A local average in the two-species Widom–Rowlinson gas on the cubic net of linked octahedra

The infinite cubic net of linked octahedra has sites A to F in each cell (x,y,z). The bonds are A–B, A–C, A–D, A–E, A–F(0,0,−1), B–C, B–D, B–E(0,−1,0), B–F, C–D(−1,0,0), C–E, C–F, D–E, D–F, E–F and their translates, where a bare letter means cell 0. Each site is empty (0, with n = 0) or holds a particle a or b (n = 1). cᵢⱼ is 1 for two particles of different species and otherwise 0. The Boltzmann weight has a factor (1 − cᵢⱼ) for each bond and (1/2)^nᵢ for each site. Bound ⟨nᵢ⟩ on site C, averaged over the lattice's symmetries, in any periodic Gibbs state.

Bounds are rounded outwards (lower ones down, upper ones up), and the gaps between them come from the printed numbers.

Averaging over lattice symmetries and permuting the species keeps a state Gibbs. In a Gibbs state any finite set of free sites has Boltzmann probabilities given its boundary (the Dobrushin–Lanford–Ruelle equations), but the boundary's distribution is unknown. So any quantity's average lies between its least and greatest conditional mean, and terms that average to zero by symmetry may be added to it first. The tables give these conditional means, with one boundary state for each distinct row of means, and in each ⟨X⟩ is the wanted average. Boundary states that break an exclusion, or leave the free sites no allowed state, cannot occur and are left out.

Let site 0 = A be free, with the boundary 1 = B, 2 = C, 3 = D, 4 = E, 5 = F(0,0,−1). Take X = n₀, Y = (n₁ + n₂ + n₃ + n₄ + n₅)/5, V = (n₀n₁ + n₀n₂ + n₀n₃ + n₀n₄)/4 and W = (n₁n₂ + n₁n₃ + n₂n₄ + n₃n₄)/4. By symmetry ⟨X⟩ = ⟨Y⟩ and ⟨V⟩ = ⟨W⟩.
boundary | odds 0:a:b | X | Y | V | W | X − (5/9)(X − Y) + (1/3)(V − W) | X − (1/5)(X − Y) + (1/10)(V − W)
00000 | 2:1:1 | 1/2 | 0 | 0 | 0 | 2/9 | 0.400
0000a | 2:1:0 | 1/3 | 1/5 | 0 | 0 | 0.259 | 0.307
000a0 | 2:1:0 | 1/3 | 1/5 | 1/12 | 0 | 0.287 | 0.315
000aa | 2:1:0 | 1/3 | 2/5 | 1/12 | 0 | 0.398 | 0.355
000ab | 1:0:0 | 0 | 2/5 | 0 | 0 | 2/9 | 0.080
00aa0 | 2:1:0 | 1/3 | 2/5 | 1/6 | 1/4 | 0.343 | 0.338
00aaa | 2:1:0 | 1/3 | 3/5 | 1/6 | 1/4 | 0.454 | 0.378
00aab | 1:0:0 | 0 | 3/5 | 0 | 1/4 | 0.250 | 0.095
0aa00 | 2:1:0 | 1/3 | 2/5 | 1/6 | 0 | 0.426 | 0.363
0aa0a | 2:1:0 | 1/3 | 3/5 | 1/6 | 0 | 0.537 | 121/300
0aa0b | 1:0:0 | 0 | 3/5 | 0 | 0 | 0.333 | 0.120
0aaa0 | 2:1:0 | 1/3 | 3/5 | 1/4 | 1/2 | 0.398 | 0.362
0aaaa | 2:1:0 | 1/3 | 4/5 | 1/4 | 1/2 | 0.509 | 0.402
0aaab | 1:0:0 | 0 | 4/5 | 0 | 1/2 | 0.278 | 0.110
aaaa0 | 2:1:0 | 1/3 | 4/5 | 1/3 | 1 | 0.370 | 0.360
aaaaa | 2:1:0 | 1/3 | 1 | 1/3 | 1 | 0.481 | 0.400
aaaab | 1:0:0 | 0 | 1 | 0 | 1 | 2/9 | 0.100
X − (5/9)(X − Y) + (1/3)(V − W) is least at 00000, 000ab and aaaab, so ⟨X⟩ ≥ 2/9. X − (1/5)(X − Y) + (1/10)(V − W) is greatest at 0aa0a, so ⟨X⟩ ≤ 121/300.

Let sites 0 = A and 1 = B be free, with the boundary 2 = C, 3 = D, 4 = E, 5 = F(0,0,−1), 6 = E(0,−1,0), 7 = F. Take X = (n₀ + n₁)/2, Y = (n₂ + n₃ + n₄ + n₅ + n₆ + n₇)/6, V = (c₀₇ + c₁₄)/2 and W = c₂₃. By symmetry ⟨X⟩ = ⟨Y⟩ and ⟨V⟩ = ⟨W⟩.
boundary | odds 00:0a:0b:a0:aa:b0:bb | X | Y | V | W | X − (6/13)(X − Y) − (1/13)(V − W) | X − (2/23)(X − Y) + (1/3)(V − W)
000000 | 4:2:2:2:1:2:1 | 3/7 | 0 | 0 | 0 | 3/13 | 9/23
00000a | 4:2:0:2:1:2:0 | 4/11 | 1/6 | 1/11 | 0 | 0.266 | 0.377
0000a0 | 4:2:0:2:1:2:0 | 4/11 | 1/6 | 0 | 0 | 0.273 | 0.347
0000aa | 4:2:0:2:1:2:0 | 4/11 | 1/3 | 1/11 | 0 | 0.343 | 9/23
0000ab | 2:0:0:1:0:1:0 | 1/4 | 1/3 | 1/8 | 0 | 0.279 | 0.299
000a0a | 4:2:0:2:1:0:0 | 1/3 | 1/3 | 0 | 0 | 0.333 | 0.333
000aaa | 4:2:0:2:1:0:0 | 1/3 | 1/2 | 0 | 0 | 0.410 | 0.348
000aab | 2:0:0:1:0:0:0 | 1/6 | 1/2 | 1/6 | 0 | 0.308 | 0.251
000ab0 | 2:0:1:1:0:0:0 | 1/4 | 1/3 | 0 | 0 | 0.288 | 0.257
000aba | 2:0:0:1:0:0:0 | 1/6 | 1/2 | 0 | 0 | 0.321 | 0.196
000abb | 2:0:1:1:0:0:0 | 1/4 | 1/2 | 1/8 | 0 | 0.356 | 0.313
00aaaa | 4:2:0:2:1:0:0 | 1/3 | 2/3 | 0 | 0 | 0.487 | 0.362
00aaba | 2:0:0:1:0:0:0 | 1/6 | 2/3 | 0 | 0 | 0.397 | 0.210
00abba | 1:0:0:0:0:0:0 | 0 | 2/3 | 0 | 0 | 0.308 | 0.058
0a0000 | 4:2:0:2:1:0:0 | 1/3 | 1/6 | 0 | 0 | 0.256 | 0.319
0a00b0 | 2:0:0:1:0:0:0 | 1/6 | 1/3 | 0 | 0 | 0.244 | 0.181
0a0bb0 | 1:0:0:0:0:0:0 | 0 | 1/2 | 0 | 0 | 3/13 | 0.043
0aaaaa | 4:2:0:2:1:0:0 | 1/3 | 5/6 | 0 | 0 | 0.564 | 0.377
0aaaba | 2:0:0:1:0:0:0 | 1/6 | 5/6 | 0 | 0 | 0.474 | 0.225
0aabba | 1:0:0:0:0:0:0 | 0 | 5/6 | 0 | 0 | 0.385 | 0.072
aaaaaa | 4:2:0:2:1:0:0 | 1/3 | 1 | 0 | 0 | 0.641 | 9/23
aaaaba | 2:0:0:1:0:0:0 | 1/6 | 1 | 0 | 0 | 0.551 | 0.239
aaabba | 1:0:0:0:0:0:0 | 0 | 1 | 0 | 0 | 0.462 | 0.087
ab0000 | 1:0:0:0:0:0:0 | 0 | 1/3 | 0 | 1 | 3/13 | −0.304
ab00a0 | 1:0:0:0:0:0:0 | 0 | 1/2 | 0 | 1 | 0.308 | −0.290
ab0aa0 | 1:0:0:0:0:0:0 | 0 | 2/3 | 0 | 1 | 0.385 | −0.275
X − (6/13)(X − Y) − (1/13)(V − W) is least at 000000, 0a0bb0 and ab0000, so ⟨X⟩ ≥ 3/13. X − (2/23)(X − Y) + (1/3)(V − W) is greatest at 000000, 0000aa and aaaaaa, so ⟨X⟩ ≤ 9/23.

Using every such identity gives a linear program for the boundary states' probabilities. Each row below adds one set of free sites, which replaces any that it contains. Gaps are relative to |⟨nᵢ⟩|, which is 0.322 at the last row's midpoint.
region added | unknowns | ⟨nᵢ⟩ ≥ | ⟨nᵢ⟩ ≤ | gap | time
each single site | 19 | 0.222 | 0.392 | 53% | 0.01 s
A, B | 65 | 0.272 | 0.349 | 24% | 0.02 s
F(0,0,−1), A | 142 | 0.272 | 0.349 | 24% | 0.05 s
A, B, C | 129 | 0.272 | 0.349 | 24% | 0.05 s
A, B, E | 239 | 0.299 | 0.340 | 13% | 0.2 s
A, B, E, F | 197 | 0.301 | 0.340 | 12% | 0.1 s
A, B, C, D, E | 174 | 0.303 | 0.340 | 11% | 0.2 s
A, B, C, D, E, F | 109 | 0.303 | 0.340 | 11% | 0.08 s

In row 5, the range is [0.000, 0.501] from one region and its own symmetries alone, [0.269, 0.365] with identities between single sites and [0.291, 0.342] with those between pairs. With the weight (1/2)^(nᵢ) changed to w^(nᵢ), row 5 gives [0.190, 0.198] at w = 1/5, [0.248, 0.269] at w = 1/3, [0.336, 0.400] at w = 2/3 and [0.360, 0.442] at w = 4/5.